Quenched free energy of a disordered antiferromagnetic Ising chain in a field

Ising spins ± sit on an infinite chain. A step adds a spin, with weight x if it differs from the last one, times u if it is +. Steps are independently of type A with u = 3, B with u = 2 or C with u = 1, equally likely, and x = 3 throughout. Bound γ = lim ⟨ln Z⟩/N = −βf per step.

Bounds are rounded outwards (lower ones down, upper ones up), as are the least and greatest ratios below. Gaps come from the printed numbers.

The state is the last spin, + or −. From the old state (row) to the new (column), the transfer matrices are A = [3 3; 9 1], B = [2 3; 6 1] and C = [1 3; 3 1].

By Jensen, averaging Z itself bounds γ from above: (1/3)A + (1/3)B + (1/3)C = [2 3; 6 1] has the characteristic polynomial λ² − 3λ − 16 and top eigenvalue (3 + √73)/2 ≈ 5.7720, so γ ≤ 1.7531. Multiplying each type's matrix by some c > 0 only adds ⟨ln c⟩ to γ, but can improve this annealed bound (Morita). Annealing shifts the types' frequencies to 0.42642, 0.33333 and 0.24025, and c = (4, 5, 7) counters that. It gives [29 48; 87 16]/3, with eigenvalue (45 + √16873)/6 ≈ 29.1494, and subtracting (1/3) ln 4 + (1/3) ln 5 + (1/3) ln 7 leaves γ ≤ 1.7253. Such weights on runs of 2 and 3 steps give 1.72484 and 1.724777. From below, ln Z is convex in the entries' logarithms, so each entry may be replaced by its geometric mean: [1.8171 3; 5.4514 1] has eigenvalue 5.4732, and γ ≥ 1.6998.

End the product of matrices with the column e = (3, 4), which doesn't change γ. A step M after the k steps W multiplies Z by a weighted mean of the ratios of WMe's components to We's, whatever came earlier. So the mean logarithms of the least and greatest ratio bound γ.
k = 0: Ae = (21, 31): 7 to 31/4; Be = (18, 22): 11/2 to 6; Ce = (15, 13): 13/4 to 5. So (1/3) ln 7 + (1/3) ln(11/2) + (1/3) ln(13/4) ≤ γ ≤ (1/3) ln(31/4) + (1/3) ln 6 + (1/3) ln 5, or 1.609 ≤ γ ≤ 1.817.
k = 1: AAe = (156, 220): 220/31 to 52/7; ABe = (120, 184): 40/7 to 184/31; ACe = (84, 148): 4 to 148/31; BAe = (135, 157): 157/22 to 15/2; BBe = (102, 130): 17/3 to 65/11; BCe = (69, 103): 23/6 to 103/22; CAe = (114, 94): 94/13 to 38/5; CBe = (84, 76): 28/5 to 76/13; CCe = (54, 58): 18/5 to 58/13. So 1.679 ≤ γ ≤ 1.775.
k = 2: AAAe = (1128, 1624): 94/13 to 406/55; AABe = (912, 1264): 316/55 to 76/13; AACe = (696, 904): 226/55 to 58/13; ABAe = (876, 1372): 73/10 to 343/46; ABBe = (696, 1048): 131/23 to 29/5; ABCe = (516, 724): 181/46 to 43/10; ACAe = (624, 1120): 52/7 to 280/37; ACBe = (480, 832): 208/37 to 40/7; ACCe = (336, 544): 136/37 to 4; BAAe = (972, 1156): 36/5 to 7.364; BABe = (792, 904): 904/157 to 88/15; BACe = (612, 652): 652/157 to 68/15; BBAe = (741, 967): 247/34 to 967/130; BBBe = (594, 742): 371/65 to 99/17; BBCe = (447, 517): 517/130 to 149/34; BCAe = (510, 778): 170/23 to 778/103; BCBe = (396, 580): 580/103 to 132/23; BCCe = (282, 382): 382/103 to 94/23; CAAe = (816, 688): 136/19 to 344/47; CABe = (672, 544): 272/47 to 112/19; CACe = (528, 400): 200/47 to 88/19; CBAe = (606, 562): 101/14 to 281/38; CBBe = (492, 436): 109/19 to 41/7; CBCe = (378, 310): 155/38 to 9/2; CCAe = (396, 436): 22/3 to 218/29; CCBe = (312, 328): 164/29 to 52/9; CCCe = (228, 220): 110/29 to 38/9. The unrounded ratios give 1.700 ≤ γ ≤ 1.746.

Gaps are relative to the plain annealed bound's excess over the last row's midpoint, 0.0283.
k | sequences | γ ≥ | γ ≤ | gap | time
2 | 27 | 1.700 | 1.746 | 163% | <0.01 s
3 | 81 | 1.715 | 1.736 | 74% | <0.01 s
4 | 243 | 1.7196 | 1.7292 | 34% | <0.01 s
5 | 729 | 1.7227 | 1.7272 | 16% | <0.01 s
6 | 2,187 | 1.7236 | 1.7258 | 7.8% | 0.02 s
7 | 6,561 | 1.72432 | 1.72527 | 3.4% | 0.04 s
8 | 19,683 | 1.72452 | 1.72497 | 1.6% | 0.1 s
10 | 177,147 | 1.724710 | 1.724805 | 0.34% | 0.9 s

The periodic chain ABC = [60 84; 108 100] grows at 1.7260 per step, above γ. Long pure stretches, with eigenvalues 2 + 2√7, (3 + √73)/2 and 4, give 1.7087, below γ.